A sum of squares for five Pauli strings on two qubits

Each site has a spin ½ with Pauli matrices X, Y, Z, and a string is a product of these. Enclose the lowest eigenvalue E₀ of
  (a) H = 2X₂ − 2Z₂ − 2X₁Z₂ + Y₁Z₂ + 2Z₁Y₂
  (b) H = −3X₂ + Z₂ − X₁Z₂ − 2Y₁Z₂ − Z₁Y₂
  (c) H = −3X₂ + 4Z₂ − 3X₁Z₂ + Y₁Z₂ − 4Z₁Y₂
  (d) H = −2X₂ + Z₂ + 3X₁Z₂ + 2Y₁Z₂ + 2Z₁Y₂

Bounds are rounded outwards (lower ones down, upper ones up). Unless stated otherwise, percentages come from the rounded numbers as printed.

(a) Giving each term its own lowest eigenvalue, E₀ ≥ −9. The aim is to write the energy as a constant plus squares A†A, whose means cannot be negative. In A†A, two strings with real coefficients leave a cross term only if they commute, and a relative factor i reverses that. Take
  A₁ = 3X₁Z₂ − 2X₁ + iX₁Y₂ − 2Y₁X₂
    A₁†A₁ = 18 − 12Z₂ + 6X₂ + 12Z₁Y₂
  A₂ = 4 − 5X₁Z₂ − 2iZ₁ − 2iX₁Y₂
    A₂†A₂ = 49 − 40X₁Z₂ + 20Y₁Z₂ + 20X₂
Let W = 10A₁†A₁ + 3A₂†A₂, and compare it with the energy term by term:
operator | coefficient in W | in 60H
X₂ | 10·6 + 3·20 = 120 | 120
Z₂ | 10·(−12) = −120 | −120
X₁Z₂ | 3·(−40) = −120 | −120
Y₁Z₂ | 3·20 = 60 | 60
Z₁Y₂ | 10·12 = 120 | 120
1 | 10·18 + 3·49 = 327 | 0
So 60H = W − 327. As ⟨W⟩ ≥ 0, E₀ ≥ −5.45.

For an upper bound, take the state (unnormalized, with Z = 1 on ↑):
  5|↑↑⟩ + (−1 − 2i)|↑↓⟩ + (4 − 3i)|↓↑⟩ + 2i|↓↓⟩ on sites 1 and 2, with ⟨X₂⟩ = −22/59, ⟨Z₂⟩ = 41/59, ⟨X₁Z₂⟩ = 48/59, ⟨Y₁Z₂⟩ = −26/59, ⟨Z₁Y₂⟩ = −36/59
This gives ⟨H⟩ = 2·(−22/59) − 2·(41/59) − 2·(48/59) − 26/59 + 2·(−36/59) = −320/59 ≤ −5.4237.

Hence −5.45 ≤ E₀ ≤ −5.4237, a gap of 0.48% of the trial energy's depth below the spectrum's mean (at 0). Numerically (uncertified) E₀ ≈ −5.4451, so the upper bound has 81% of the slack. Of the unrounded lower bound's slack in the ground state, in shares rounded to add up, the squares in turn hold 40%, 60%.

(b) Term by term, E₀ ≥ −8. Take
  A₁ = 3 − 5X₂ + 3iY₂ + 3iZ₁Z₂
    A₁†A₁ = 52 − 30X₂ + 30Z₂ − 30Z₁Y₂
  A₂ = 4Z₁Y₂ + Y₁ − iY₂ + 3iZ₁Z₂ − 3X₁X₂
    A₂†A₂ = 36 − 24X₂ − 24Y₁Z₂ − 12X₁Z₂
Let W = 2A₁†A₁ + 5A₂†A₂:
operator | in W | in 60H
X₂ | 2·(−30) + 5·(−24) = −180 | −180
Z₂ | 2·30 = 60 | 60
X₁Z₂ | 5·(−12) = −60 | −60
Y₁Z₂ | 5·(−24) = −120 | −120
Z₁Y₂ | 2·(−30) = −60 | −60
1 | 2·52 + 5·36 = 284 | 0
So 60H = W − 284. Thus E₀ ≥ −71/15 ≥ −4.7334.

For an upper bound, take the state:
  (3 − 2i)|↑↑⟩ + 7|↑↓⟩ + (2 − 3i)|↓↑⟩ + (−1 − 7i)|↓↓⟩ on sites 1 and 2, with ⟨X₂⟩ = 16/25, ⟨Z₂⟩ = −73/125, ⟨X₁Z₂⟩ = 38/125, ⟨Y₁Z₂⟩ = 88/125, ⟨Z₁Y₂⟩ = 62/125
This gives ⟨H⟩ = −3·(16/25) − 73/125 − 38/125 − 2·(88/125) − 62/125 = −4.712.

Hence −4.7334 ≤ E₀ ≤ −4.712, a gap of 0.45% of the trial energy's depth below the spectrum's mean (at 0). Numerically E₀ ≈ −4.7249, so the upper bound has 60% of the slack. The squares hold 69%, 31%.

(c) Term by term, E₀ ≥ −15. Take
  A₁ = X₁Z₂ + 3Y₁Z₂ + 3iZ₁ − iZ₁X₂
    A₁†A₁ = 20 + 6Y₁Z₂ − 18X₁Z₂ − 6X₂
  A₂ = 2Y₁Z₂ + 3Y₁ − 2iX₁Y₂ − Y₁X₂
    A₂†A₂ = 18 + 12Z₂ − 12Z₁Y₂ − 6X₂
Let W = A₁†A₁ + 2A₂†A₂:
operator | in W | in 6H
X₂ | −6 + 2·(−6) = −18 | −18
Z₂ | 2·12 = 24 | 24
X₁Z₂ | −18 | −18
Y₁Z₂ | 6 | 6
Z₁Y₂ | 2·(−12) = −24 | −24
1 | 20 + 2·18 = 56 | 0
So 6H = W − 56. Thus E₀ ≥ −28/3 ≥ −9.3334.

For an upper bound, take the state:
  (1 − 2i)|↑↑⟩ + 5|↑↓⟩ + (−1 − 2i)|↓↑⟩ + (−5 + i)|↓↓⟩ on sites 1 and 2, with ⟨X₂⟩ = 16/61, ⟨Z₂⟩ = −41/61, ⟨X₁Z₂⟩ = 56/61, ⟨Y₁Z₂⟩ = −18/61, ⟨Z₁Y₂⟩ = 42/61
This gives ⟨H⟩ = −3·(16/61) + 4·(−41/61) − 3·(56/61) − 18/61 − 4·(42/61) = −566/61 ≤ −9.2786.

Hence −9.3334 ≤ E₀ ≤ −9.2786, a gap of 0.59% of the trial energy's depth below the spectrum's mean (at 0). Numerically E₀ ≈ −9.3154, so the upper bound has 67% of the slack. The squares hold 98%, 2%.

(d) Term by term, E₀ ≥ −10. Take
  A₁ = 4Z₂ + 3X₁ + 2Y₁ − iY₂
    A₁†A₁ = 30 + 24X₁Z₂ + 16Y₁Z₂ − 8X₂
  A₂ = 2X₁Z₂ − 4Y₁ − 5iX₁Y₂ + 2X₁X₂
    A₂†A₂ = 49 − 20X₂ + 40Z₁Y₂ + 20Z₂
Let W = 5A₁†A₁ + 2A₂†A₂:
operator | in W | in 40H
X₂ | 5·(−8) + 2·(−20) = −80 | −80
Z₂ | 2·20 = 40 | 40
X₁Z₂ | 5·24 = 120 | 120
Y₁Z₂ | 5·16 = 80 | 80
Z₁Y₂ | 2·40 = 80 | 80
1 | 5·30 + 2·49 = 248 | 0
So 40H = W − 248. Thus E₀ ≥ −31/5 = −6.2.

For an upper bound, take the state:
  (1 + 4i)|↑↑⟩ + 6|↑↓⟩ + (3 − 3i)|↓↑⟩ + (6 + 2i)|↓↓⟩ on sites 1 and 2, with ⟨X₂⟩ = 12/37, ⟨Z₂⟩ = −41/111, ⟨X₁Z₂⟩ = −30/37, ⟨Y₁Z₂⟩ = −18/37, ⟨Z₁Y₂⟩ = −32/37
This gives ⟨H⟩ = −2·(12/37) − 41/111 + 3·(−30/37) + 2·(−18/37) + 2·(−32/37) = −683/111 ≤ −6.1531.

Hence −6.2 ≤ E₀ ≤ −6.1531, a gap of 0.76% of the trial energy's depth below the spectrum's mean (at 0). Numerically E₀ ≈ −6.1745, so the lower bound has 54% of the slack. The squares hold 59%, 41%.